Does a stack of three dielectric layers reflect at every angle up to 45°?

An infinite stack of period 1 has thicknesses d = 0.3, 0.6 and 0.1 and permittivities ε = 20, 2 and 16. Let ν be the period over the vacuum wavelength, and λ = (2πν)². Light that has angle θ in vacuum obeys −(p u′)′ = λ w u, with p = 1 and w = ε − sin²θ for TE waves, or p = 1/ε and w = 1 − sin²θ/ε for TM waves. The first gap runs from ν₁ to ν₂. Is any frequency in it for both polarizations and all θ ≤ 45°?

Bounds are rounded outwards (lower ones down, upper ones up). Percentages come from the printed numbers.

As θ grows w falls, so by min–max every edge rises, and only ν₂ at 0° and ν₁ at 45° matter. At 0° the two polarizations have the same bands, so start there with TE. The edges are the two lowest antiperiodic eigenvalues λⱼ = 1/xⱼ, and by Hadamard's theorem the period's transfer matrix has (2 + tr T)/4 = Π(1 − λxⱼ). A layer with r = d/p, m = wd and φ² = λrm multiplies (u, pu′) by [[cos φ, r sin φ/φ], [−λm sin φ/φ, cos φ]]. The running product T is a power series with exact rational coefficients, shown here cut short and rounded:

through layer | r | m | T₁₁ | T₁₂ | T₂₁ | T₂₂
1 | 0.3 | 6 | 1 − 0.9λ + 0.135λ² | 0.3 − 0.09λ | −6λ + 1.8λ² | 1 − 0.9λ + 0.135λ²
2 | 0.6 | 1.2 | 1 − 4.86λ + 1.9926λ² | 0.9 − 0.81λ | −7.2λ + 5.184λ² | 1 − 1.62λ + 0.6318λ²
3 | 0.1 | 1.6 | 1 − 5.66λ + 2.9201λ² | 1 − 1.0467λ | −8.8λ + 13.579λ² | 1 − 3.14λ + 2.0969λ²

The full, unrounded product has
(2 + tr T)/4 ≈ 1 − 2.2 λ + 1.2542333 λ² − 0.28046444 λ³ + 0.033562046 λ⁴ − 0.0025001556 λ⁵ + …

The xⱼ are the Green's operator's eigenvalues, all positive, and Newton's identities give its traces sₙ = Σ xⱼⁿ:
s₁ = Σr Σm/4 = 1×8.8/4 = 2.2
s₂ ≈ 2.2 s₁ − 1.2542333 × 2 ≈ 2.3315334
s₃ ≈ 2.2 s₂ − 1.2542333 s₁ + 0.28046444 × 3 ≈ 3.2114535
s₄ ≈ 2.2 s₃ − 1.2542333 s₂ + 0.28046444 s₁ − 0.033562046 × 4 ≈ 4.6236845
s₅ ≈ 2.2 s₄ − 1.2542333 s₃ + 0.28046444 s₂ − 0.033562046 s₁ + 0.0025001556 × 5 ≈ 6.7367705

Since x₁ ≤ s₁, ν₁ ≥ 0.107 (Lyapunov, Krein). The ratio sₙ/sₙ₋₁ bounds x₁ from below, being a weighted mean of the xⱼ. Likewise the roots of (s₃ − xs₂)(s₅ − xs₄) = (s₄ − xs₃)² are Ritz values, and bound x₁ and x₂ from below. From these s₂ to s₅, x² − 1.838436x + 0.5491521 ≈ 0, so x₁ ≥ 1.4631 and x₂ ≥ 0.375. Each leaves less of s₅ for the other: x₁⁵ + x₂⁵ ≤ s₅, with x₂ ≤ x₁, gives x₁ ≤ 1.4642 and x₂ ≤ 0.504. The exact traces confirm all four. Without rounding, in terms of ν = 1/(2π√x), and ending at other traces, against a true gap of about 0.11459 (uncertified, from the roots of 2 + tr T):

last trace | ν₁ | ν₂ | share of the gap proved
1 | ≥ 0.107 | ≥ 0.151 | none
2 | [0.128, 0.155] | ≥ 0.153 | none
3 | [0.1310, 0.1357] | ≥ 0.173 | 32.6%
4 | [0.13143, 0.13217] | [0.194, 0.359] | 54.0%
5 | [0.131529, 0.131578] | [0.224, 0.260] | 80.7%
6 | [0.1315392, 0.1315419] | [0.2404, 0.2484] | 95.0%
7 | [0.1315398, 0.1315400] | [0.2450, 0.2466] | 99.0%
8 | [0.1315398, 0.1315399] | [0.24592, 0.24620] | 99.8%
9 | [0.1315398, 0.1315399] | [0.246092, 0.246143] | 99.97%

For TM at 45°:

through layer | r | m | T₁₁ | T₁₂ | T₂₁ | T₂₂
1 | 6 | 0.2925 | 1 − 0.8775λ + 0.12833λ² | 6 − 1.755λ | −0.2925λ + 0.085556λ² | 1 − 0.8775λ + 0.12833λ²
2 | 1.2 | 0.45 | 1 − 1.4985λ + 0.51167λ² | 7.2 − 4.536λ | −0.7425λ + 0.59991λ² | 1 − 3.8475λ + 1.4102λ²
3 | 1.6 | 0.096875 | 1 − 2.764λ + 1.6193λ² | 8.8 − 11.291λ | −0.839375λ + 0.80512λ² | 1 − 4.6225λ + 2.1668λ²

The full, unrounded product has
(2 + tr T)/4 ≈ 1 − 1.846625 λ + 0.9465318 λ² − 0.1902212 λ³ + 0.02043385 λ⁴ − 0.001365896 λ⁵ + …

s₁ = Σr Σm/4 = 8.8×0.839375/4 = 1.846625
s₂ ≈ 1.846625 s₁ − 0.9465318 × 2 ≈ 1.516960
s₃ ≈ 1.846625 s₂ − 0.9465318 s₁ + 0.1902212 × 3 ≈ 1.624031
s₄ ≈ 1.846625 s₃ − 0.9465318 s₂ + 0.1902212 s₁ − 0.02043385 × 4 ≈ 1.832657
s₅ ≈ 1.846625 s₄ − 0.9465318 s₃ + 0.1902212 s₂ − 0.02043385 s₁ + 0.001365896 × 5 ≈ 2.104687

From these s₂ to s₅, x² − 1.51787x + 0.416894 ≈ 0, so x₁ ≥ 1.1577 and x₂ ≥ 0.360. Then x₁ ≤ 1.1599 and x₂ ≤ 0.479. The exact traces confirm all four. Without rounding, in terms of ν = 1/(2π√x), and ending at other traces, against a true gap of about 0.10301:

last trace | ν₁ | ν₂ | share of the gap proved
1 | ≥ 0.117 | ≥ 0.165 | none
2 | [0.143, 0.176] | ≥ 0.170 | none
3 | [0.1467, 0.1539] | ≥ 0.185 | 30.2%
4 | [0.1475, 0.1491] | [0.202, 0.376] | 51.4%
5 | [0.14778, 0.14792] | [0.230, 0.266] | 79.7%
6 | [0.1478134, 0.1478213] | [0.2460, 0.2530] | 95.3%
7 | [0.1478154, 0.1478160] | [0.2499, 0.2512] | 99.1%
8 | [0.1478156, 0.1478157] | [0.25067, 0.25089] | 99.8%
9 | [0.1478156, 0.1478157] | [0.250799, 0.250835] | 99.97%

So ν₁ at 45° lies in [0.1478156, 0.1478157] for TM, and nine traces likewise put it in [0.1338, 0.1339] for TE, against [0.246092, 0.246143] for ν₂ at 0°. Hence 0.1478157 < ν < 0.246092 is in the gap throughout, which is 86% of the gap proved at 0°.